Whole electrons as constraints: GeCl₂ as the Ge–Cl1 bond stretches, (8e, 7o)

The model geometry is C2v, with these bond lengths in Å: each Ge–Cl 2.19. Angle: Cl1–Ge–Cl2 100°. From there Ge–Cl1 is set to r = 2.19, 4.4, 5.5 and 7 Å, the pieces moving rigidly. At each point H is the Coulomb Hamiltonian of 8 electrons in the 7 active orbitals of a ¹A′ CASSCF/def2-SVP solution, with 29 inner orbitals (22 a′, 7 a″) kept full. This finite model is defined by its integrals in double precision, and its lower bounds say nothing about the continuum.

The active orbitals are rotated to diagonalize their Löwdin population on one side of the bond, A (Cl1), assigned to A if that exceeds ½, and made natural within each side. At 7 Å, A has orbital 1 of these (Cs labels):
1 (a′): Cl1 3p
2 (a″): Cl2 3pπ
3 (a′): σ(Ge–Cl2); Cl2 3p 68%, Ge 4s 20%
4 (a′): on Ge; Ge 4s 73%, Ge 4p 17%
5 (a′): Ge 4p
6 (a″): Ge 4pπ
7 (a′): σ*(Ge–Cl2); Ge 4p 62%, Cl2 3p 20%

E(r) is H's lowest singlet eigenvalue, in millihartree (mEh) from −2993.939 hartree, and the stretching energy is E(7 Å) − E(2.19 Å). Do the density-matrix lower bounds share out fractions of an electron, and what does it buy to forbid that?

Energy bounds are rounded outwards (lower ones down, upper ones up). The gaps and percentages that follow come from the printed numbers.

⟨H⟩ is linear in the one- and two-electron density matrices (the moments), so its minimum under conditions that every state obeys is a lower bound, here certified in interval arithmetic. The minimizing moments are called the optimum. With annihilators a, occupations n = a†a and their total N, ⟨B†B⟩ ≥ 0 for any linear combination B of monomials aa (D), a†a† (Q) or a†a (G). For aaa (T1) or a†aa (T2), the three-electron terms cancel in ⟨B†B + BB†⟩ ≥ 0. The moments are spin-invariant, and obey the sum rules ⟨X(N − 8)⟩ = ⟨XS_z⟩ = 0 for X = 1 or a†a.

A count K, meaning a sum of occupations with integer coefficients, has integer eigenvalues, so ⟨(K − j)(K − j − 1)⟩ ≥ 0 for every whole j. This cut is linear in the moments. It says that if ⟨K⟩ has the fractional part f, then K's variance is at least f(1 − f), where G only asks for 0.

Full CI gives a numerically exact trial state Ψ, and a stretching energy of 124.519 mEh. Each lower bound below is followed by its gap to the trial energy, as a share of that. N_A counts the active electrons on A, and is listed by its mean and variance (rounded and uncertified).
r | E ≤ | N_A in Ψ | E ≥ by DQG | its N_A | E ≥ by DQG+T1+T2 | its N_A
2.19 Å | 0.047 | 1.467, 0.330 | −4.01 (3.3%) | 1.466, 0.327 | −0.018 (0.052%) | 1.467, 0.330
4.4 Å | 120.972 | 1.031, 0.034 | 115.48 (4.4%) | 1.034, 0.036 | 120.843 (0.10%) | 1.031, 0.034
5.5 Å | 124.372 | 1.001, 0.001 | 118.98 (4.3%) | 1.002, 0.002 | 124.231 (0.11%) | 1.001, 0.001
7 Å | 124.566 | 1.000, 0.000 | 119.20 (4.3%) | 1.001, 0.001 | 124.424 (0.11%) | 1.000, 0.000
At 7 Å neither optimum clearly breaks the cut for N_A, but other counts can still be too sharp.

At 7 Å, Ψ has the leading weights |1222100⟩ 0.964, |1220120⟩ 0.018, |1202102⟩ 0.0044, |1112111⟩ 0.0033 (digits are occupations), and the mean occupations 1.00, 1.99, 1.98, 1.95, 1.00, 0.05, 0.02. The DQG optimum has 1.00, 1.99, 1.98, 1.94, 1.01, 0.06, 0.03. A search over coefficients 0 and ±1 now adds, at first one at a time, cuts that are violated by over 0.001 (n with no arrow counts both spins). Each line describes the optimum under the cuts above it, only the first few are shown, and a sum marked ≈ was taken before rounding. From DQG, each line's cut is the best of up to six tried.

From DQG, where E ≥ 119.20:
K = n₁↑ + n₂↑ + n₄↓ + n₅↑ + n₆↑ − n₂↓ − n₄↑ − n₅↓ − n₆↓ has the mean 0.500 and the variance 0.235, below 0.500×0.500 = 0.250 (in Ψ, 0.500 and 0.257). Imposing ⟨K(K − 1)⟩ ≥ 0 gives E ≥ 119.30, with 1.9% of the gap closed.
K = n₂↑ + n₅↑ + n₆↑ − n₁↓ has the mean 1.0233 and the variance 0.0175, below 0.0233×0.9767 = 0.0228 (in Ψ, 1.0193 and 0.0198). Imposing ⟨(K − 1)(K − 2)⟩ ≥ 0 gives E ≥ 119.35, with 2.8% of the gap closed so far.
K = n₃ + n₄ + n₅ + n₆ + n₇ − n₁ has the mean 4.0113 and the variance 0.0049, below 0.0113×0.9887 = 0.0112 (in Ψ, 4.0081 and 0.0099). Imposing ⟨(K − 4)(K − 5)⟩ ≥ 0 gives E ≥ 119.40, with 3.7% of the gap closed so far.
K = n₁↑ + n₃↑ + n₅↑ − n₃↓ − n₅↓ has the mean 0.5002 and the variance 0.2461, below 0.5002×0.4998 = 0.2500 (in Ψ, 0.5000 and 0.2570). Imposing ⟨K(K − 1)⟩ ≥ 0 gives E ≥ 119.44, with 4.5% of the gap closed so far.
K = n₁ + n₃↑ + n₄↑ + n₇↑ − n₄↓ − n₇↓ has the mean 1.9892 and the variance 0.0068, below 0.9892×0.0108 = 0.0107 (in Ψ, 1.9918 and 0.0094). Imposing ⟨(K − 1)(K − 2)⟩ ≥ 0 gives E ≥ 119.47, with 5.0% of the gap closed so far.

At 4.4 Å, the orbitals are 1 [Cl1 3p, a′], 2 [Cl2 3pπ, a″], 3 [σ(Ge–Cl2), a′], 4 [on Ge, a′], 5 [Ge 4p, a′], 6 [Ge 4pπ, a″] and 7 [σ*(Ge–Cl2), a′], with the first on A. Ψ has the leading weights |1222100⟩ 0.931, |2222000⟩ 0.031, |1220120⟩ 0.017, |1202102⟩ 0.0044, and the mean occupations 1.03, 1.99, 1.98, 1.95, 0.97, 0.05, 0.02. The DQG optimum has 1.03, 1.99, 1.98, 1.94, 0.97, 0.06, 0.03.

From DQG, where E ≥ 115.48:
K = n₄↑ + n₅↓ − n₄↓ has the mean 0.4871 and the variance 0.2461, below 0.4871×0.5129 = 0.2498 (in Ψ, 0.4852 and 0.2565). Imposing ⟨K(K − 1)⟩ ≥ 0 gives E ≥ 115.52, with 0.7% of the gap closed.
K = n₃↑ + n₄↑ + n₇↑ has the mean 1.9751 and the variance 0.0224, below 0.9751×0.0249 = 0.0243 (in Ψ, 1.9804 and 0.0201). Imposing ⟨(K − 1)(K − 2)⟩ ≥ 0 gives E ≥ 115.54, with 1.1% of the gap closed so far.
K = n₂↑ + n₃↓ + n₆↑ + n₇↓ has the mean 2.0243 and the variance 0.0214, below 0.0243×0.9757 = 0.0237 (in Ψ, 2.0229 and 0.0233). Imposing ⟨(K − 2)(K − 3)⟩ ≥ 0 gives E ≥ 115.56, with 1.5% of the gap closed so far.

The lower bounds after up to 29 such cuts each (at most 12 a round), with the share of each gap that the cut for N_A alone closes, and that all of them close (– if the search found none violated by over 0.001 at the start, or there was no gap):
r | DQG and cuts | N_A alone | all cuts | DQG+T1+T2 and cuts | N_A alone | all cuts
2.19 Å | −3.99 (3.2%) | – | 0.5% | −0.018 (0.052%) | – | –
4.4 Å | 115.58 (4.3%) | – | 1.8% | 120.843 (0.10%) | – | –
5.5 Å | 119.24 (4.1%) | – | 4.8% | 124.231 (0.11%) | – | –
7 Å | 119.62 (4.0%) | – | 7.8% | 124.424 (0.11%) | – | –

At 7 Å, DQG with cuts (9.2 s, the whole search included) is still looser than DQG+T1+T2 without (2.7 s). In this orbital space the stretching energy is at least 119.20 − 0.047 = 119.153 mEh by DQG, and at least 124.424 − 0.047 = 124.377 by DQG+T1+T2.